A one-dimensional mixture of two Bose gases and two Fermi gases with contact repulsion

Spinless particles fill an infinite line, with ħ = 1, total density 1 and pair potentials λc δ(x − x′). We bound the ground-state energy per particle, E, at λ = 0.05, 0.1, 0.5 and 2.

Species | Density | Mass | c with A | c with B | c with C | c with D
A (boson) | 0.4 | 1 | 5 | 5 | 2 | 1
B (boson) | 0.1 | 1 | 5 | 3 | 1 | 0
C (fermion) | 0.3 | 1 | 2 | 1 | – | 3
D (fermion) | 0.2 | 1 | 1 | 0 | 3 | –

Bounds on E and e(γ) are rounded outwards (lower ones down, upper ones up). Gaps come from the printed numbers.

A Lieb–Liniger gas of density n, inverse mass μ and coupling g has the energy density μn³e(γ)/2, with γ = g/(μn). Here e rises from γ at weak coupling to π²/3, and is enclosed from its integral equation, at the unrounded γ. The lowest state of any symmetry is bosonic, so this is a lower bound for any set of species that share μ and g. Split H into such pieces, where the μ's of those that hold a species add to at most its 1/mass, and the g's of those that hold a pair to at most its λc. The pieces' energies add to a lower bound. Like fermions never meet, so their coupling counts as ∞.

λ | Piece | n | μ | g | γ | e(γ) ≥ | Energy
0.05 | ABC | 0.8 | 0.053 | 0.05 | 1.18 | 0.7238 | 0.00982
0.05 | ACD | 0.9 | 0.051 | 0.05 | 1.09 | 0.6821 | 0.01268
0.05 | AB | 0.5 | 0.65 | 0.1 | 0.308 | 0.2413 | 0.00980
0.05 | CD | 0.5 | 0.04 | 0.1 | 5.00 | 1.768 | 0.00442
0.05 | A | 0.4 | 0.246 | 0.05 | 0.508 | 0.3709 | 0.00292
0.05 | C | 0.3 | 0.856 | ∞ | ∞ | 3.289 | 0.03801
0.05 | D | 0.2 | 0.909 | ∞ | ∞ | 3.289 | 0.01196
So E ≥ 0.0896. Unused coupling: AB 0.1.
0.1 | ABC | 0.8 | 0.1 | 0.1 | 1.25 | 0.7557 | 0.01935
0.1 | ACD | 0.9 | 0.1 | 0.1 | 1.11 | 0.6923 | 0.02523
0.1 | AB | 0.5 | 0.59 | 0.2 | 0.678 | 0.4704 | 0.01735
0.1 | CD | 0.5 | 0.081 | 0.2 | 4.94 | 1.758 | 0.00890
0.1 | A | 0.4 | 0.21 | 0.1 | 1.19 | 0.7290 | 0.00490
0.1 | C | 0.3 | 0.719 | ∞ | ∞ | 3.289 | 0.03192
0.1 | D | 0.2 | 0.819 | ∞ | ∞ | 3.289 | 0.01077
So E ≥ 0.1184. Unused coupling: AB 0.2.
0.5 | ABC | 0.8 | 0.27 | 0.5 | 2.31 | 1.154 | 0.0798
0.5 | ACD | 0.9 | 0.29 | 0.5 | 1.92 | 1.020 | 0.1078
0.5 | AB | 0.5 | 0.35 | 1 | 5.71 | 1.878 | 0.0411
0.5 | CD | 0.5 | 0.405 | 1 | 4.94 | 1.758 | 0.0445
0.5 | A | 0.4 | 0.09 | 0.5 | 13.9 | 2.526 | 0.0073
0.5 | C | 0.3 | 0.035 | ∞ | ∞ | 3.289 | 0.0016
0.5 | D | 0.2 | 0.305 | ∞ | ∞ | 3.289 | 0.0040
So E ≥ 0.286. Unused coupling: AB 1.
2 | ABC | 0.8 | 0.36 | 2 | 6.94 | 2.036 | 0.1876
2 | ACD | 0.9 | 0.45 | 2 | 4.94 | 1.758 | 0.2884
2 | AB | 0.5 | 0.19 | 3.8 | 40.0 | 2.984 | 0.0354
2 | CD | 0.5 | 0.19 | 4 | 42.1 | 2.998 | 0.0356
2 | B | 0.1 | 0.45 | 0.2 | 4.44 | 1.671 | 0.0004
2 | D | 0.2 | 0.36 | ∞ | ∞ | 3.289 | 0.0047
So E ≥ 0.552. Unused coupling: AA 2.2, AB 4.2.

From above, a group of species shares one Lieb–Liniger wavefunction, with μ averaged over its particles and g over its pairs. Groups that overlap are independent, and add the mean field λc n n′ for each two of their species. Separate domains divide the line; n is then the density inside one, and its energy is weighted by its share.

λ | Group | Domain (share) | n | μ | g | γ | e(γ) ≤ | Energy
0.05 | AB | 1 (1) | 0.5 | 1 | 0.246 | 0.492 | 0.3611 | 0.02257
0.05 | C | 1 (1) | 0.3 | 1 | ∞ | ∞ | 3.290 | 0.04442
0.05 | D | 1 (1) | 0.2 | 1 | ∞ | ∞ | 3.290 | 0.01316
Mean field adds 0.02650, so E ≤ 0.1067.
0.1 | AB | 1 (1) | 0.5 | 1 | 0.492 | 0.984 | 0.6314 | 0.03946
0.1 | C | 1 (1) | 0.3 | 1 | ∞ | ∞ | 3.290 | 0.04442
0.1 | D | 1 (1) | 0.2 | 1 | ∞ | ∞ | 3.290 | 0.01316
Mean field adds 0.05300, so E ≤ 0.1501.
0.5 | AB | 1 (1) | 0.5 | 1 | 2.46 | 4.92 | 1.756 | 0.1098
0.5 | C | 1 (1) | 0.3 | 1 | ∞ | ∞ | 3.290 | 0.0444
0.5 | D | 1 (1) | 0.2 | 1 | ∞ | ∞ | 3.290 | 0.0132
Mean field adds 0.2650, so E ≤ 0.433.
2 | A | 1 (0.57) | 40/57 | 1 | 10 | 14.3 | 2.542 | 0.2504
2 | D | 1 (0.57) | 20/57 | 1 | ∞ | ∞ | 3.290 | 0.0405
2 | B | 2 (0.43) | 10/43 | 1 | 6 | 25.8 | 2.837 | 0.0077
2 | C | 2 (0.43) | 30/43 | 1 | ∞ | ∞ | 3.290 | 0.2402
Mean field adds 0.4202, so E ≤ 0.959.

Method | λ = 0.05 | λ = 0.1 | λ = 0.5 | λ = 2
E ≥, pieces of one species (0.03 s per λ) | 0.0720 | 0.0824 | 0.121 | 0.149
E ≥, pieces of up to two species (0.08 s) | 0.0857 | 0.1113 | 0.253 | 0.412
E ≥, pieces of up to three species (0.1 s) | 0.0896 | 0.1184 | 0.286 | 0.552
E ≥, pieces of up to four species (0.1 s) | 0.0896 | 0.1184 | 0.286 | 0.552
E ≤, all independent | 0.1086 | 0.1555 | 0.487 | 1.610
E ≤, one group | 1.6450 | 1.6450 | 1.645 | 1.645
E ≤, all apart | 0.4454 | 0.5492 | 0.942 | 1.343
E ≤, best grouping | 0.1067 | 0.1501 | 0.433 | 0.959
best gap/upper bound | 16% | 21% | 34% | 42%